From density inequalities to an energy bound: W¹⁶⁺

The tungsten ion W¹⁶⁺ has 58 electrons and a fixed nucleus, with H = Σᵢ(−½∇ᵢ² − 74/rᵢ) + W (continuum, nonrelativistic, atomic units), where W sums 1/rᵢⱼ over 1653 pairs. A state with density ρ has kinetic energy T ≥ K∫ρ^(5/3) with K = 2.235 (Lieb–Thirring, with Frank, Hundertmark, Jex and Nam's constant), and ⟨W⟩ ≥ D(ρ) − C∫ρ^(4/3) with C = 1.68 (Lieb–Oxford), where D is the Hartree energy. Use them to bound W¹⁶⁺'s lowest energy E.

Bounds are rounded outwards (lower ones down, upper ones up). Gaps and percentages come from the printed numbers.

The Hartree–Fock determinant [Kr] 4d¹⁰ 4f¹² ³H gives E ≤ −15199. It has T = 15199 against K∫ρ^(5/3) = 11258, and a repulsion 292 below its Hartree energy against the allowance C∫ρ^(4/3) = 637 (ρ spherically averaged). So Lieb–Thirring gives away 3941, or 26% of T, and Lieb–Oxford 345.

Without W, Lieb–Thirring gives E ≥ −1.471 × 74² × 58^(1/3) ≥ −31181, where the exact shells give −74²(2/2 + 8/8 + 18/18 + 30/32) ≥ −21562. To keep W, use D(ρ) ≥ ∫Vρ − D(σ), which drops D(ρ − σ) ≥ 0. Here σ is a sum of Gaussians of charges q and radii a, with the potential V = Σq erf(r/a)/r. Then E ≥ 58μ − D(σ) + ∫min[Kρ^(5/3) − Cρ^(4/3) − (74/r − V + μ)ρ], minimized over ρ at each point. With (q, a) = (1.1, 0.0077), (6.3, 0.037), (19.5, 0.12), (30.9, 0.34) and μ = −19, E ≥ −23449. That is still 1887 below the bare shells.

Instead, apply Lieb–Thirring only to a share ε of T, just to tame the concave term, and keep the rest exact. As f(ρ) = εKρ^(5/3) − Cρ^(4/3) ≥ −C²ρ/(4εK), that costs about εT + 58C²/(4εK) = 15199ε + 18.3/ε, which suggests ε ≈ 0.035. The full bound is best at ε = 0.034, which leaves 58 electrons in h = −0.483∇² − 74/r + V − C²/(0.136K), a shift of about 9.29. Then (q, a) = (1.3, 0.012), (5.7, 0.047), (16.9, 0.14), (33.7, 0.42) gives D(σ) ≤ 5391.54 (the unrounded sum of self-energies near 56.2, 276, 814, 1079 and cross terms near 172, 176, 118, 736, 513, 1452) and, per electron, the lower bounds 1s² −2418.47, 2s² −412.11, 2p⁶ −394.71, 3s² −109.62, 3p⁶ −101.83, 3d¹⁰ −87.57, 4s² −38.42, 4p⁶ −35.23, 4d¹⁰ −29.50, 4f¹² −22.00, so E ≥ −10582.56 − 5391.54 ≥ −15975.

A better line under f is a tangent to its convex envelope g, taken at the local value of σ: f(ρ) ≥ g(σ) + g′(σ)(ρ − σ). For ε = 0.049, g = f above ρ = (C/(2εK))³ = 451, where the determinant has about 15 electrons. Now h = −0.4755∇² − 74/r + V + g′(σ), with (q, a) = (0.17, 0.0061), (1.2, 0.014), (5.7, 0.049), (16.6, 0.14), (34, 0.41). The tables give its terms at a few radii (adding V's parts as rounded), and then its filled levels beside the unscreened ones.

r | σ | V | g′(σ)
0.01 | 65800 | 17 + 83 + 129 + 134 + 94 = 457 | 207
0.02 | 18700 | 8 + 57 + 124 + 133 + 93 = 415 | 69.1
0.05 | 4120 | 3 + 24 + 97 + 128 + 93 = 345 | 11.0
0.1 | 871 | 2 + 12 + 57 + 114 + 92 = 277 | −4.75
0.2 | 211 | 0.8 + 6.0 + 28.5 + 79.4 + 86.7 = 201.4 | −6.44
0.5 | 20 | 0.3 + 2.4 + 11.4 + 33.2 + 62.2 = 109.5 | −6.44
1 | 0.231 | 0.2 + 1.2 + 5.7 + 16.6 + 34.0 = 57.7 | −6.44

subshell | electrons | −74²/(1.902n²) | determinant's orbital energy | level ≥
1s | 2 | −2879 | −2376 | −2329.61
2s | 2 | −720 | −406 | −401.66
2p | 6 | −720 | −389 | −386.74
3s | 2 | −320 | −105 | −105.46
3p | 6 | −320 | −96.8 | −98.48
3d | 10 | −320 | −82.3 | −85.51
4s | 2 | −180 | −31.9 | −35.14
4p | 6 | −180 | −28.5 | −32.15
4d | 10 | −180 | −22.4 | −26.63
4f | 12 | −180 | −14.5 | −19.13

With D(σ) ≤ 5436.16 (the unrounded sum of self-energies near 1.89, 41.0, 265, 785, 1125 and cross terms near 15.1, 22.1, 22.7, 15.9, 151, 160, 112, 720, 530, 1470) and ∫[σg′(σ) − g(σ)] ≤ 200.65, E ≥ −10198.92 − 5436.16 − 200.65 ≥ −15836. Other shares, with σ refitted, give:

ε | constant shift: E ≥ | tangent: E ≥ | gain
0.01 | −16893 | −16891 | 2
0.02 | −16131 | −16104 | 27
0.1 | −16751 | −15978 | 773
0.2 | −18730 | −16414 | 2316

Evaluating each step in the determinant splits the gap (uncertified):

step | constant, ε = 0.034 | tangent, ε = 0.049
Lieb–Oxford | 345 | 345
Lieb–Thirring on εT | 134 | 193
replacing f by a line | 285 | 90
D(ρ − σ) | 2 | 1
the rest (orbital relaxation, mesh and rounding) | 10 | 8

The pointwise, constant and tangent bounds miss the determinant by 54%, 5.1% and 4.2% of its energy. In the last, Lieb–Oxford causes 54% of the gap. The bound −15836 closes 90% of the bare shells' gap. Onsager's smearing, which needs no share of T, gives the best bound, E ≥ −15478. The pointwise, constant and tangent bounds took 0.9, 2 and 9 seconds, but the constant one started from the σ of Onsager's bound, which took 6.